Five particles with a Yukawa potential in two dimensions: the lowest level of each permutation symmetry

Five particles of equal mass move in the two-dimensional continuum at zero total momentum, with H = Σpᵢ²/2m + Σv(rᵢⱼ) over 10 pairs and v(r) = −exp(−0.05r)/r. Units are ħ = m = 1. Functions of their positions are sorted by Young diagrams, from the symmetric [5] to the antisymmetric [1,1,1,1,1]. Bound the bottom E of the spectrum for each diagram. Which orderings follow?

Bounds and ranges are rounded outwards (lower ends down, upper ends up). Gaps come from the printed numbers.

Pairs. At zero total momentum H is the sum over pairs of ap² + v with a = 2/5 (Hall–Post), so an even pair is above that operator's lowest even level, and an odd pair above its lowest odd one (0 if there is none). These are at least −2.451 and −0.231. On average, even pairs outnumber odd ones by the diagram's content, Σ(column − row).
Stars. H is also half the sum, over each choice of a central particle, of the others moving independently around it in ap² + v with a = 1/4 (Lévy-Leblond). They must fill its levels as if each column of the diagram were one kind of fermion. Let Fₙ be the sum of the lowest n states; labels such as 1p count the levels within a partial wave. A column of length n then contributes [(5 − n)Fₙ + nFₙ₋₁]/2. The lowest states are at or above −3.951 (1s) and −0.397 (2s, 1p ×2).
diagram | content | even, odd pairs | pairs: E ≥
[5] | 10 | 10, 0 | −24.51
[4,1] | 5 | 7.5, 2.5 | −18.96
[3,2] | 2 | 6, 4 | −15.63
[3,1,1] | 0 | 5, 5 | −13.41
[2,2,1] | −2 | 4, 6 | −11.19
[2,1,1,1] | −5 | 2.5, 7.5 | −7.86
[1,1,1,1,1] | −10 | 0, 10 | −2.31
Stars beat pairs for none of these; for [1,1,1,1,1] they give 2.5 F₄ ≥ −12.86.

Upper bounds come from one determinant for each column, a product that has exactly that symmetry because the columns fill nested sets of oscillator orbitals, the lowest being exp(−r²/2s), filled in the order x, y, xx, xy, …. With Q quanta, their internal kinetic energy is (Q + 4)/2s, and their potential energy is a sum of Talmi integrals Iₖ, the means of v in the densities r²ᵏ exp(−r²/2s). As v is concave in r², any tangent α + λr² lies above it, and that solvable problem bounds E from the same side (envelope theory). The gap to the best lower bound is relative to the size of the lower bound.
diagram | Q | ⟨V⟩ | s | E ≤ | envelope: E ≤ | gap
[5] | 0 | 10I₀ | 0.102 | −19.13 | −5.75 | 22%
[4,1] | 1 | (15/2)I₀ + (5/2)I₁ | 0.208 | −11.53 | −3.51 | 39%
[3,2] | 2 | (23/4)I₀ + (7/2)I₁ + (3/4)I₂ | 0.379 | −7.43 | −2.29 | 52%
[3,1,1] | 2 | 5I₀ + 5I₁ | 0.408 | −6.87 | −2.29 | 49%
[2,2,1] | 3 | (7/2)I₀ + (11/2)I₁ + I₂ | 0.713 | −4.44 | −1.57 | 60%
[2,1,1,1] | 4 | (19/8)I₀ + (15/2)I₁ − (17/8)I₂ + (9/4)I₃ | 1.13 | −3.09 | −1.10 | 61%
[1,1,1,1,1] | 6 | (79/8)I₁ − (19/4)I₂ + (39/8)I₃ | 2.98 | −1.26 | −0.55 | 45%

What follows. The bounds order 13 of the 21 pairs of diagrams, through chains of these steps: [5] is below [4,1], [3,2] and [3,1,1]; [4,1] is below [2,2,1] and [2,1,1,1]; [3,2], [3,1,1], [2,2,1] and [2,1,1,1] are below [1,1,1,1,1]. The step from [5] to [4,1] costs between 0.17 and 13.